Raising a lower bound with batches of operators: 7 electrons in 5 orbitals of SiF at 1.90 Å

SiF, with its nuclei 1.90 Å apart along z. We keep 7 electrons in 5 localized ROHF/cc-pVDZ orbitals of the doublet, and freeze the other 16. Filled in the mean field: 1 = s(Si), 2 = p(F), 3 = σ(Si–F). Half filled: 4 = p(Si). Empty: 5 = σ*(Si–F).

Let a_p and b_p remove an up and a down electron from orbital p, and E_pq = a_p†a_q + b_p†b_q. Then H = Σ h_pq E_pq + ½ Σ (pq|rs) (E_pq E_rs − δ_qr E_ps) is defined by these rounded integrals, with h_pq = h_qp and (pq|rs) = (qp|rs) = (rs|pq). Any others are set to zero. That can drop small repulsion integrals, apart from their mean field, which we add to h. With that and the rounding, this H is only a model of the active space. Energies are in millihartree.
h11 = −2313, h22 = −3543, h33 = −4054, h44 = −2020, h55 = −2372, h13 = −145, h15 = −247, h24 = 174, h35 = 433
(11|11) = 429, (11|22) = 231, (11|33) = 278, (11|44) = 373, (11|55) = 349, (22|22) = 850, (22|33) = 745, (22|44) = 252, (22|55) = 395, (33|33) = 897, (33|44) = 286, (33|55) = 465, (44|44) = 365, (44|55) = 321, (55|55) = 384
(12|12) = 2, (13|13) = 8, (14|14) = 82, (15|15) = 57, (23|23) = 74, (24|24) = 18, (25|25) = 14, (34|34) = 3, (35|35) = 105, (45|45) = 20
(11|13) = −3, (11|15) = −21, (11|24) = 17, (11|35) = 41, (22|13) = 9, (22|15) = 62, (22|24) = −92, (22|35) = −177, (33|13) = 18, (33|15) = 77, (33|24) = −64, (33|35) = −188, (44|13) = 3, (44|15) = 6, (44|24) = 15, (44|35) = 26, (55|13) = 11, (55|15) = 26, (55|24) = −9, (55|35) = −24
(12|14) = 9, (12|23) = 2, (12|25) = 3, (12|45) = 4, (13|15) = 18, (13|24) = 2, (13|35) = 8, (14|23) = 11, (14|25) = 7, (14|45) = 11, (15|24) = −3, (15|35) = −7, (23|25) = −20, (23|34) = −6, (23|45) = 13, (24|35) = 34, (25|34) = 5, (25|45) = 3, (34|45) = 5

E₀ is the lowest energy of this finite-basis H for 7 electrons with total spin 1/2. ⟨H⟩ is linear in the moments γ_pq = ⟨E_pq⟩ and Γ(pq|rs) = ⟨E_pq E_rs⟩ − δ_qr γ_ps, the spin-free one- and two-electron reduced density matrices (RDMs). As H is real, we can take the state to be real, with γ_pq = γ_qp and Γ(pq|rs) = Γ(rs|pq) = Γ(qp|sr). Minimizing ⟨H⟩ over all values of the moments that meet a chosen set of necessary conditions is a semidefinite program, and gives a lower bound (the variational 2-RDM method, or bootstrap).

Our operators are the excitations E_pq, the triplet excitations M_pq = √6 b_p†a_q, the singlet pairs S_pq = b_q a_p + b_p a_q, the triplet pairs T_pq = √6 a_q a_p, the hole pairs S† and T†, and c_p = √2 a_p and c†. The square roots only clear fractions. Averaging a state over all directions of its spin leaves γ and Γ unchanged, so we always do so, for trial states too. Then γ and Γ determine the averages of our operators' products.

The N-representability conditions that we impose are:
- Sum rules, two for the number of electrons and one for the total spin: Σ γ_pp = 7, Σ_r Γ(pq|rr) = 6γ_pq and Σ Γ(pq|qp) = −12.
- Box bounds: 0 ≤ γ_pp ≤ 2, 0 ≤ Γ(pp|qq) ≤ 4, and any other γ is within ±1 and Γ within ±2.
- ⟨A†A⟩ ≥ 0 for each single operator A above.
- The square O†O has ⟨O†O⟩ ≥ 0 for every real combination O of the operators in a chosen basis, so that their moment matrix ⟨A†B⟩ is positive semidefinite. It has a block for each type of operator, and the constant 1 counts as type E. Complete blocks give the P (S, T), Q (S†, T†) and G (E, M) conditions.

This H is small enough to diagonalize, so we do that first. To make a trial state, we take the main kets of the exact lowest state, and optimize and round their amplitudes. This trial state, which we don't normalize, gives an upper bound. In its kets, pq creates the singlet pair a_p†b_q† + a_q†b_p†, pp creates a_p†b_p†, and a lone p creates a_p†.
ψ = 500|11 22 33 4⟩ − 30|11 22 55 4⟩ − 30|22 33 55 4⟩ + 12|11 35 44 2⟩ − 11|11 33 44 2⟩ − 9|13 22 55 4⟩ − 9|14 22 33 5⟩ + 8|11 22 35 4⟩ − 5|15 33 44 2⟩ + 5|25 33 44 1⟩ − 4|11 33 55 4⟩ − 4|11 44 55 2⟩ + 3|11 22 45 3⟩ − 2|13 44 55 2⟩
Its energy is U ≈ −13109.423, and its correlation energy, counted from its first ket, is 12.4. The orbitals hold 1.99, 2.00, 1.99, 1.00 and 0.02 electrons. By the gap we mean U minus the lower bound, and by a gain or loss a rise or fall of the lower bound. We also solve with complete blocks beforehand, and use that bound and E₀ to judge our progress and decide when to stop.

We start from the 67 operators that come nearest to annihilating ψ, and add 3 by a quick search that, after each solve, takes the candidate with the highest estimated gain per operator. That gives this basis:
Complete blocks: S†, T†
Block E: all but the constant, E11, E22, E33, E41, E42, E43, E44, E51, E52, E53 and E54
Block M: all but M41, M42, M43, M44, M51, M52, M53 and M54
Block S: S15, S25, S35, S44, S45, S55
Block T: T15, T25, T35, T45
Block c: c5
Block c†: c1†, c2†, c3†
The bound is then −13117.18.

For a large molecule, one solve for each operator is too slow, so here we add batches of up to 6. A candidate is an operator or small group that would give its block a negative eigenvalue at the minimizer, and its square is that of the lowest eigenvector. In each round we shortlist up to 80 candidates, by cheap estimates that use ψ. Choices are made before rounding, and ties or very near ties are broken arbitrarily. Gains, losses and computed bounds follow from the rounded gaps, so a very small gain or loss shows as zero. Moments, matrix entries, weights and other diagnostics are each rounded from unrounded values, so they can disagree in the last digits, or show as zero when small. Numbers are computed in floating point unless they are called proved. Proved bounds are rounded outwards, and the windows between them come from the printed numbers, as do percentages. By the minimizer we mean the optimal moments, taken near their analytic centre if they aren't unique.

If a square averages to −v at the minimizer, forcing it up to zero should raise the bound by about kv²/2, where k is its stiffness. A new operator often gains more than that, since it allows other squares too. One extra solve gives the stiffness of every square: 1/k = gᵀ(∇²Φ)⁻¹g, where g is the gradient of that average with respect to the independent moments, and Φ = −μ Σ log det is the interior-point solver's barrier, summed over the blocks and scalar inequalities, at the central path's point with μ = gap/200.

Candidates can overlap, if they push the minimizer the same way. With C_ij = g_iᵀ(∇²Φ)⁻¹g_j, the overlap of two is C_ij/√(C_ii C_jj), and a batch's joint estimate is the maximum of w·v − wᵀCw/2 over weights w ≥ 0. We fill batches in several ways: by violation per operator, by estimate per operator, by whatever adds most to the joint estimate per operator, and by estimate within each of the two most promising blocks, if that gives a full batch that is new. To offset the factors √6, we divide the violations in blocks M, T and T† by 3 before comparing them. We then solve again for each batch and keep the best. The gains of single candidates and pairs are shown only for comparison, and the pairs are mostly those with the lowest and highest overlaps.

The dual solution is a certificate: it writes ⟨H⟩ as the bound plus nonnegative terms, such as weighted squares. A term's slack is its value in ψ, so the slacks add up to the gap and show where the bound, or ψ, falls short. In a tight certificate, an operator's square can therefore have a large weight only if the operator nearly annihilates ψ. A certificate's split into squares isn't unique, so squares that we quote in different places can come from different splits.

Round 1. The gap is 7.76.
Slack in each block or other part of the certificate, leaving out any that rounds to zero: E 0.1, M 0.7, S 0.5, S† 3.0, T† 3.5.
Terms with most slack, taking at most one from each block: the square of T23† + 0.46 T14† + 0.45 T12† + 0.13 T45† + … with weight 78 has 2.7; the square of S33† + 0.85 S11† − 0.25 S13† + 0.23 S35† + … with weight 114 has 1.0.
The candidates in any of the batches:
add | lowest eigenvector of the enlarged matrix | eigenvalue −v | eigenvector's square in ψ | k | kv²/2 | gain
E41 | E45 + 0.2 E25 + 0.1 E21 + 0.09 E41 + … | −0.0018 | 0.012 | 4800 | 0.01 | 0.03
E42 | 0.7 E35 − 0.6 E15 + 0.2 E42 − 0.1 E55 + … | −0.019 | 0.031 | 5700 | 1.0 | 1.04
E42, E53 | 0.8 E35 − 0.5 E15 + 0.2 E42 + 0.2 E24 + … | −0.031 | 0.025 | 5400 | 2.6 | 3.37
E43 | 0.9 E45 − 0.3 E21 − 0.3 E25 + 0.06 E43 + … | −0.0019 | 0.0073 | 3400 | 0.01 | 0.07
E51 | 0.8 E15 − 0.5 E24 + 0.2 E35 + 0.1 E51 + … | −0.0060 | 0.0057 | 11000 | 0.20 | 0.36
E52 | 0.7 E45 − 0.5 E21 + 0.3 E23 + 0.03 E52 + … | −0.0012 | 0.0045 | 18000 | 0.01 | 0.05
E54 | 0.6 E21 − 0.5 E45 − 0.4 E14 − 0.06 E54 + … | −0.0012 | 0.0033 | 28000 | 0.02 | 0.06
M51, M53 | 0.6 M15 − 0.6 M55 − 0.5 M35 + 0.08 M33 + … | −0.019 | 0.010 | 1500 | 0.27 | 0.58
S11 | 0.7 S55 + 0.5 S15 − 0.5 S35 + 0.05 S11 + … | −0.0076 | 0.017 | 3200 | 0.09 | 0.18
S11, S13, S33 | 0.8 S55 − 0.4 S35 + 0.3 S15 + 0.2 S44 + … | −0.028 | 0.0075 | 1500 | 0.59 | 0.71
S11, S33 | 0.8 S55 − 0.4 S35 + 0.3 S15 + 0.3 S44 + … | −0.022 | 0.0084 | 1500 | 0.36 | 0.54
Some pairs of them:
one | other | overlap | gain from both
E41 | E52 | 0.48 | 0.08
E51 | M51, M53 | −0.33 | 1.15
E52 | E54 | 0.61 | 0.09
E54 | S11, S33 | 0.02 | 0.60
The batches:
filled by | candidates | sum of estimates | joint estimate | gain
most violated | E42; S11, S33; E51; M51, M53 | 1.83 | 2.9 | 3.20
highest estimates | E42, E53; E51; S11, S13, S33 | 3.39 | 3.6 | 4.90
best joint estimate | E42, E53; S11; M51, M53; E43 | 2.97 | 4.4 | 4.37
block E only | E42, E53; E51; E54; E52; E41 | 2.84 | 2.7 | 4.71
We keep E42, E51, E53, S11, S13 and S33. To see why E35 and E53 go together, note that E35|11 22 55 4⟩ = E53|11 22 33 4⟩. These kets have amplitudes −30 and 500 in ψ, so they cancel in E35 + 0.06 E53. Its square averages to 0.0038 in ψ, against 0.011 for E35 alone. The new certificate has E53 in the square of E35 − 0.44 E15 + 0.23 E24 + 0.08 E53 + …, with weight 178, and its cross terms with E53 supply 29 of the coefficient 105 of Γ(35|35) in ⟨H⟩.

Round 2. The gap is 2.863.
Slack by part: E 0.52, M 0.45, S 0.24, S† 1.24, T† 0.41.
The candidates in any of the batches:
add | eigenvector | −v | in ψ | k | kv²/2 | gain
1 | 0.8 E35 − 0.5 E15 + 0.4 E24 − 0.09 + … | −0.0079 | 0.0058 | 13000 | 0.41 | 0.785
E11 | 0.8 E35 − 0.5 E15 + 0.4 E24 − 0.05 E11 + … | −0.0080 | 0.0060 | 13000 | 0.42 | 0.796
E22 | 0.8 E35 − 0.5 E15 + 0.4 E24 − 0.05 E22 + … | −0.0082 | 0.0060 | 13000 | 0.44 | 0.809
E33 | 0.8 E35 − 0.5 E15 + 0.4 E24 − 0.05 E33 + … | −0.0081 | 0.0059 | 13000 | 0.43 | 0.796
E41 | 0.9 E45 + 0.3 E25 + 0.1 E23 + 0.1 E41 + … | −0.0061 | 0.013 | 4800 | 0.089 | 0.157
E44 | 0.8 E35 − 0.4 E15 + 0.4 E24 − 0.08 E44 + … | −0.0071 | 0.0052 | 13000 | 0.33 | 0.691
M41 | 0.7 M21 − 0.5 M25 − 0.4 M23 + 0.03 M41 + … | −0.0015 | 0.0052 | 7900 | 0.009 | 0.012
M42, M44, M51 | 0.9 M15 + 0.3 M35 + 0.2 M24 − 0.2 M55 + … | −0.010 | 0.0050 | 7100 | 0.36 | 0.643
M51 | 0.8 M15 + 0.5 M24 + 0.3 M35 − 0.06 M51 + … | −0.0055 | 0.0063 | 6100 | 0.092 | 0.274
M53 | 0.7 M35 + 0.7 M55 + 0.2 M11 − 0.06 M53 + … | −0.0029 | 0.0054 | 5100 | 0.021 | 0.094
M54 | 0.7 M25 + 0.5 M23 − 0.4 M21 − 0.015 M54 + … | −0.00039 | 0.0044 | 7000 | 0.001 | 0.001
S22 | 0.8 S55 − 0.4 S35 + 0.3 S15 + 0.012 S22 + … | −0.00053 | 0.0065 | 52000 | 0.007 | 0.017
S24 | 0.9 S55 − 0.4 S35 + 0.3 S15 + 0.06 S24 + … | −0.0027 | 0.0086 | 3800 | 0.014 | 0.042
Some pairs of them:
one | other | overlap | gain from both
1 | E11 | 1.00 | 0.844
1 | E33 | 1.00 | 0.864
E11 | M41 | 0.03 | 0.804
M51 | M54 | −0.23 | 0.282
The batches:
filled by | candidates | sum of estimates | joint estimate | gain
most violated | E22; E33; E11; 1; E44; E41 | 2.119 | 0.47 | 1.294
highest estimates | E22; E33; E11; 1; E44; M51 | 2.122 | 0.55 | 1.394
best joint estimate | E22; M42, M44, M51; S22; S24 | 0.821 | 1.0 | 1.543
block M only | M42, M44, M51; M53; M41; M54 | 0.391 | 0.39 | 0.756
We keep E22, M42, M44, M51, S22 and S24.

Round 3. The gap is 1.320.
Terms with most slack: the square of E35 − 0.34 E15 + 0.23 E24 + 0.1 E31 + … with weight 257 has 0.19; the square of T34† + 0.62 T23† + 0.55 T14† + 0.38 T25† + … with weight 29 has 0.18.
The candidates in any of the batches:
add | eigenvector | −v | in ψ | k | kv²/2 | gain
1 | 0.6 E15 − 0.4 E35 + 0.3 E22 − 0.6 + … | −0.0014 | 0.00031 | 98000 | 0.10 | 0.271
E11 | 0.7 E15 − 0.3 E24 + 0.3 E22 − 0.3 E11 + … | −0.0013 | 0.00066 | 38000 | 0.032 | 0.072
E41 | 0.7 E45 + 0.5 E25 − 0.4 E21 + 0.03 E41 + … | −0.00064 | 0.0040 | 21000 | 0.004 | 0.007
E43 | 0.8 E45 − 0.4 E21 + 0.4 E23 + 0.04 E43 + … | −0.0013 | 0.0057 | 14000 | 0.012 | 0.015
E44 | 0.6 E15 − 0.5 E35 − 0.5 E44 + 0.2 E22 + … | −0.0050 | 0.0011 | 12000 | 0.15 | 0.328
E52 | 0.6 E45 − 0.5 E21 + 0.4 E25 + 0.016 E52 + … | −0.00045 | 0.0034 | 44000 | 0.004 | 0.007
M41 | 0.7 M21 − 0.5 M25 − 0.4 M23 + 0.012 M41 + … | −0.00032 | 0.0029 | 12000 | 0.001 | 0.001
M53 | 0.8 M35 + 0.4 M15 + 0.3 M55 − 0.05 M53 + … | −0.0068 | 0.0032 | 12000 | 0.28 | 0.361
Some pairs of them:
one | other | overlap | gain from both
1 | E11 | 0.85 | 0.274
1 | E44 | 0.83 | 0.356
1 | E52 | 0.03 | 0.284
E11 | M53 | −0.11 | 0.446
The batches:
filled by | candidates | sum of estimates | joint estimate | gain
most violated | E44; M53; 1; E11; E43; E41 | 0.578 | 0.34 | 0.643
highest estimates | M53; E44; 1; E11; E43; E52 | 0.578 | 0.34 | 0.643
best joint estimate | M53; 1; E11; E44; M41; E52 | 0.567 | 0.34 | 0.640
block E only | E44; 1; E11; E43; E52; E41 | 0.302 | 0.15 | 0.478
We keep the constant, E11, E41, E43, E44 and M53.

With 18 operators added, the bound is −13110.100 and the gap is 0.677. We stop here, because little is left to gain in this way.

To judge what completing one block would gain, we can add up kv²/2 over the negative eigenvectors that it would have at the last minimizer:
block | lowest eigenvalue | Σ kv²/2 | gain
E | −0.00068 | 0.009 | 0.011
M | 0 | 0 | 0.000
S | 0 | 0 | 0.000
T | 0.015 | 0 | 0.000
Completing every block, which gives all of P, Q and G, would leave a gap of 0.666. Adding the T1 and T2 conditions as well, ⟨O†O + OO†⟩ ≥ 0 for every cubic O, would leave 0.102.

The sum-of-squares certificate for the conditions that we chose, rounded to rational numbers and verified in exact arithmetic, proves E₀ ≥ −13110.100. These are some of its main squares:
weight | operator | slack
290 | E35 + 0.3 E24 − 0.28 E15 − 0.19 + … | 0.06
256 | T23† − 0.14 T25† + 0.08 T34† + … | 0.001
172 | S33† − 0.35 S35† − 0.13 S13† + 0.1 S11† + … | 0.01
103 | M15 + 0.57 M35 + 0.24 M24 − 0.11 M31 + … | 0.14
29 | S55 + 0.12 S44 + 0.06 S35 + 0.06 S11 + … | 0.08
24 | M55 + 0.76 M33 − 0.71 M31 − 0.46 M13 + … | 0.06
Since E35 puts an electron into the nearly full σ(Si–F), it nearly annihilates ψ, and its square averages to only 0.011 there.
Since T23† puts an electron into the nearly full p(F), it nearly annihilates ψ, and its square averages to only 0.0019 there.
Note that S55|22 33 55 4⟩ = S11|11 22 33 4⟩. These kets have amplitudes −30 and 500 in ψ, so they cancel in S55 + 0.06 S11. Its square averages to 0.018 in ψ, against 0.032 for S55 alone.

With the trial state, we have proved −13110.100 ≤ E₀ ≤ −13109.422, a window of 0.678, or 5.5% of ψ's correlation energy. Our earlier diagonalization gave E₀ ≈ −13109.503, so the lower bound is off by 0.597 and the upper by 0.081.